The monomer–dimer gas on a two-dimensional net with coordination 3, 4, 5 and 6

The infinite net has sites A, B, C and D in each cell (r₁,r₂). The bonds are A–A(0,1), A–B(1,0), A–D, A–D(0,−1), B–B(0,1), B–C, B–C(0,−1), B–C(0,1), C–D and their translates, where a bare letter means cell 0. Dimers cover bonds, no two sharing a site, with activity z = 1/2. Bound the pressure p = lim (ln Z)/N per site.

Bounds are rounded outwards (lower ones down, upper ones up). Gaps and percentages come from the printed numbers.

By Heilmann–Lieb the matching polynomial's roots are real, with squares x ≤ 4(6 − 1) = 20. So p is the mean of g(x) = ½ ln(1 + (1/2)x), whose derivatives alternate in sign. By Godsil, ⟨xᵏ⟩ counts closed walks of length 2k on the tree of self-avoiding paths.

From A, the paths of 1, 2, … steps number 5, 17, 55, 192, 658, and the closed walks of 2, 4, … steps 5, 5² + 2×4 + 5 + 2×2 = 42, 5³ + 2×5×17 + 2×4² + 5² + 2×2² + 55 = 415, then 4485 and 51372.
From B, the paths of 1, 2, … steps number 6, 23, 76, 246, 790, and the closed walks of 2, 4, … steps 6, 6² + 4 + 2×5 + 3×3 = 59, 6³ + 2×6×23 + 4² + 2×5² + 3×3² + 76 = 661, then 7868 and 96957.
From C, the paths of 1, 2, … steps number 4, 17, 64, 210, 674, and the closed walks of 2, 4, … steps 4, 4² + 3×5 + 2 = 33, 4³ + 2×4×17 + 3×5² + 2² + 64 = 343, then 3938 and 47603.
From D, the paths of 1, 2, … steps number 3, 11, 43, 152, 506, and the closed walks of 2, 4, … steps 3, 3² + 2×4 + 3 = 20, 3³ + 2×3×11 + 2×4² + 3² + 43 = 177, then 1807 and 20066.
With three rings of 3 bonds per cell, the mean first departs from that on the tree of all non-reversing paths at k = 3: 807/2 − 6×3/4 = 399.

For k = 0, 1, …, the moments mₖ = ⟨xᵏ⟩ begin 1, 9/2, 77/2, 399, 9049/2, 107999/2, 665719, 8390201. The means of (20 − x)xᵏ begin 31/2, 103/2, 371, 6911/2, 72981/2, 414271.

A Gauss, Radau or Lobatto rule replaces the spectrum by a few weighted nodes with the same moments up to order K, fixing none, one or both ends of x's range as nodes. The others are the roots of a polynomial that is orthogonal under the weight which vanishes at those ends. The rule integrates a Hermite interpolant of g, whose remainder has one sign, so rules with a node at 0 give lower bounds and the others upper bounds.
K = 1: Lobatto gives (31/40) g(0) + (9/40) g(20), so p ≥ 0.269.
   Gauss gives g(9/2), so p ≤ 0.590.
K = 2: Radau gives (73/154) g(0) + (81/154) g(77/9), so p ≥ 0.437.
   Radau gives (961/1034) g(103/31) + (73/1034) g(20) ≈ 0.455 + 0.085, so p ≤ 0.540.
K = 3: Lobatto gives 0.41755 g(0) + 0.55868 g(742/103) + 0.023767 g(20) ≈ 0 + 0.426 + 0.028, so p ≥ 0.454.
   Gauss, from the roots of 73x² − 903x + 1253, gives 0.6835 g(1.593) + 0.3165 g(10.78) ≈ 0.200 + 0.294, so p ≤ 0.494.
K = 4: Radau, from the roots of 1253x² − 19995x + 59969, gives 0.30402 g(0) + 0.48045 g(4.004) + 0.21553 g(11.95) ≈ 0 + 0.264 + 0.209, so p ≥ 0.473.
   Radau, from the roots of 12393x² − 137815x + 161269, gives 0.6346 g(1.329) + 0.3577 g(9.791) + 0.007718 g(20) ≈ 0.1617 + 0.3173 + 0.0093, so p ≤ 0.489.
K = 5: Lobatto, from the roots of 161269x² − 2389081x + 6389981, gives 0.2804 g(0) + 0.4688 g(3.503) + 0.2484 g(11.31) + 0.002426 g(20) ≈ 0 + 0.2372 + 0.2354 + 0.0029, so p ≥ 0.4755.
   Gauss, from the roots of 18232x³ − 356287x² + 1680913x − 1121627, gives 0.4988 g(0.7962) + 0.34201 g(6.1203) + 0.15918 g(12.625) ≈ 0.08358 + 0.23962 + 0.15835, so p ≤ 0.4816.

Gaps are relative to the last row's midpoint, p ≈ 0.479, and some odd K are skipped.
K | p ≥ | p ≤ | gap/p
6 | 0.4783 | 0.4808 | 0.52%
7 | 0.4786 | 0.4797 | 0.23%
8 | 0.47910 | 0.47955 | 0.094%
10 | 0.479243 | 0.479326 | 0.017%
12 | 0.479269 | 0.479286 | 0.0035%
13 | 0.4792715 | 0.4792787 | 0.0015%
These rules and 13 exact moments took 2 s. The Mayer series begins 9/8 − 77/32 + 133/16 − 9049/256 ≈ −28.32, with growing terms. At K = 8, knowing only x ≤ 40 gives p ≤ 0.47961, and having no ceiling p ≤ 0.47968, which multiply the gap by 1.1 and 1.3.

The covered share of the sites is ρ = ⟨zx/(1 + zx)⟩. Its derivatives in x alternate too, and the rules without the top node are Padé approximants. These are the first few.
ρ ≤ 9z/(2 + 9z) ≤ 0.6924
ρ ≥ 81z/(18 + 154z) ≥ 0.4263
ρ ≤ (657z + 2506z²)/(146 + 1806z + 2506z²) ≤ 0.5700
ρ ≥ (11277z + 83474z²)/(2506 + 39990z + 119938z²) ≥ 0.5050
ρ ≤ (164088z + 1802719z² + 2243254z³)/(36464 + 712574z + 3361826z² + 2243254z³) ≤ 0.5373
K = 13 gives 0.527130 ≤ ρ ≤ 0.527201. The Bethe approximation, which ignores rings, gives p ≈ 0.4806, and that lies 0.28% of p above the upper bound.